5 to 58 fermions held together by a Gaussian well

N identical fermions move in the three-dimensional continuum at zero total momentum, with H = Σpᵢ²/2m + Σv(rᵢⱼ) over all pairs and v(r) = −4 exp(−r²). Units are ħ = m = 1. They have four spin states. Bound the bottom E of the spectrum when these hold 2 + 1 + 1 + 1, 4 + 4 + 4 + 4, 8 + 8 + 8 + 7 or 15 + 15 + 14 + 14 particles.

Bounds are rounded outwards (lower ones down, upper ones up), with each boson energy in the summary rounded up. Gaps come from the printed numbers.

Pairs. At zero total momentum H is the sum over pairs of ap² + v with a = 2/N (Hall–Post), so an even pair is above that operator's lowest even level, and an odd pair above its lowest odd one (0 if there is none). Even pairs outnumber odd ones by at most Σ(column − row) over the Young diagram whose columns are the spin populations.
Stars. H is also half the sum, over each choice of a central particle, of the others moving independently around it in ap² + v with a = 1/(N − 1) (Lévy-Leblond). They must fill its levels by Pauli's rule. Let Fₙ be the sum of the lowest n states; labels such as 1p count the levels within a partial wave. A spin state with n particles then contributes [(N − n)Fₙ + nFₙ₋₁]/2.
Upper bounds come from determinants of oscillator orbitals, the lowest being exp(−r²/2s), filled in the order x, y, z, xx, xy, xz, yy, …. With Q quanta, their internal kinetic energy is (Q + (3/2)(N − 1))/2s, and their potential energy is a sum of Talmi integrals Iₖ, the means of v in the densities r²ᵏ exp(−r²/2s). As v is concave in r², any tangent α + λr² lies above it, and that solvable problem bounds E from the same side (envelope theory).

N = 2 + 1 + 1 + 1. At a = 2/5 the even and odd levels are at least −1.018 and 0. The diagram gives 5, so on average at least 2.5 of the 10 pairs are odd, and E ≥ 7.5 × (−1.018) + 2.5 × 0 ≥ −7.64. At a = 1/4 the lowest states are at or above −1.498 (1s) and −0.262 (1p ×3), so E ≥ 1.5 F₂ + 7 F₁ = 1.5 × (−1.760) + 7 × (−1.498) ≥ −13.13. The determinant has Q = 1 and ⟨H⟩ = 3.5/s + (15/2)I₀ + (5/2)I₁. At s = 0.312, I₀, I₁, … ≈ −1.933, −1.190, so ⟨H⟩ ≈ 11.22 − 17.47 and E ≤ −6.25. The tangent at r = 0.919 has α ≈ −3.171 and λ ≈ 1.719, so E ≤ 10α + 7√(10λ) ≤ −2.68.

N = 4 + 4 + 4 + 4. At a = 1/8 the even and odd levels are at least −2.123 and −1.060. The diagram gives 0, so at least 60 of the 120 pairs are odd, and E ≥ 60 × (−2.123) + 60 × (−1.060) ≥ −191.0. At a = 1/15 the lowest states are at or above −2.580 (1s) and −1.727 (1p ×3), so E ≥ 24 F₄ + 8 F₃ = 24 × (−7.761) + 8 × (−6.034) ≥ −234.6. The determinant has Q = 12 and ⟨H⟩ = 17.25/s + (93/2)I₀ + 51I₁ + (45/2)I₂. At s = 0.133, I₀, I₁, … ≈ −2.808, −2.218, −1.752, so ⟨H⟩ ≈ 129.7 − 283.1 and E ≤ −153.4. The tangent at r = 0.728 has α ≈ −3.602 and λ ≈ 2.354, so E ≤ 120α + 34.5√(32λ) ≤ −132.8.

N = 8 + 8 + 8 + 7. At a = 2/31 the even and odd levels are at least −2.601 and −1.759. The diagram gives −60, so on average at least 262.5 of the 465 pairs are odd, and E ≥ 202.5 × (−2.601) + 262.5 × (−1.759) ≥ −989. At a = 1/30 the lowest states are at or above −2.969 (1s), −2.326 (1p ×3), −1.775 (2s) and −1.723 (1d ×5), so E ≥ 34.5 F₈ + 24 F₇ + 3.5 F₆ = 34.5 × (−16.891) + 24 × (−15.168) + 3.5 × (−13.445) ≥ −994. The determinant has Q = 42 and ⟨H⟩ = 43.5/s + (3921/32)I₀ + (3035/16)I₁ + (307/8)I₂ + (1169/16)I₃ + (1323/32)I₄. At s = 0.091, I₀, I₁, … ≈ −3.113, −2.633, −2.228, −1.885, −1.595, so ⟨H⟩ ≈ 478 − 1170 and E ≤ −692. The tangent at r = 0.682 has α ≈ −3.681 and λ ≈ 2.512, so E ≤ 465α + 87√(62λ) ≤ −625.

N = 15 + 15 + 14 + 14. At a = 1/29 the even and odd levels are at least −2.952 and −2.300. The diagram gives −307, so at least 980 of the 1653 pairs are odd, and E ≥ 673 × (−2.952) + 980 × (−2.300) ≥ −4241. At a = 1/57 the lowest states are at or above −3.239 (1s), −2.755 (1p ×3), −2.317 (2s), −2.290 (1d ×5), −1.891 (2p ×3) and −1.846 (1f ×7), so E ≥ 43 F₁₅ + 59 F₁₄ + 14 F₁₃ = 43 × (−34.636) + 59 × (−32.790) + 14 × (−30.944) ≥ −3858. The determinant has Q = 114 and ⟨H⟩ = 99.75/s + ⟨V⟩. At s = 0.0631, ⟨H⟩ ≈ 1581 − 4450 and E ≤ −2869. The tangent at r = 0.63 has α ≈ −3.757 and λ ≈ 2.690, so E ≤ 1653α + 199.5√(116λ) ≤ −2686.

Summary. The first bound puts every pair in the even level. The gap is between the best lower bound and the upper one, relative to the size of the lower bound.
N | no Pauli rule | parity | stars | upper bound | gap
2 + 1 + 1 + 1 | −10.18 | −7.64 | −13.13 | −6.25 | 18% (parity)
4 + 4 + 4 + 4 | −254.8 | −191.0 | −234.6 | −153.4 | 20% (parity)
8 + 8 + 8 + 7 | −1210 | −989 | −994 | −692 | 30% (parity)
15 + 15 + 14 + 14 | −4880 | −4241 | −3858 | −2869 | 26% (stars)
Subtracting the energy of a Gaussian state of as many bosons proves that antisymmetry costs at least −7.64 + 9.81 = 2.17 for N = 5, −191.0 + 254.0 = 63.0 for N = 16, −989 + 1208 = 219 for N = 31 and −3858 + 4878 = 1020 for N = 58.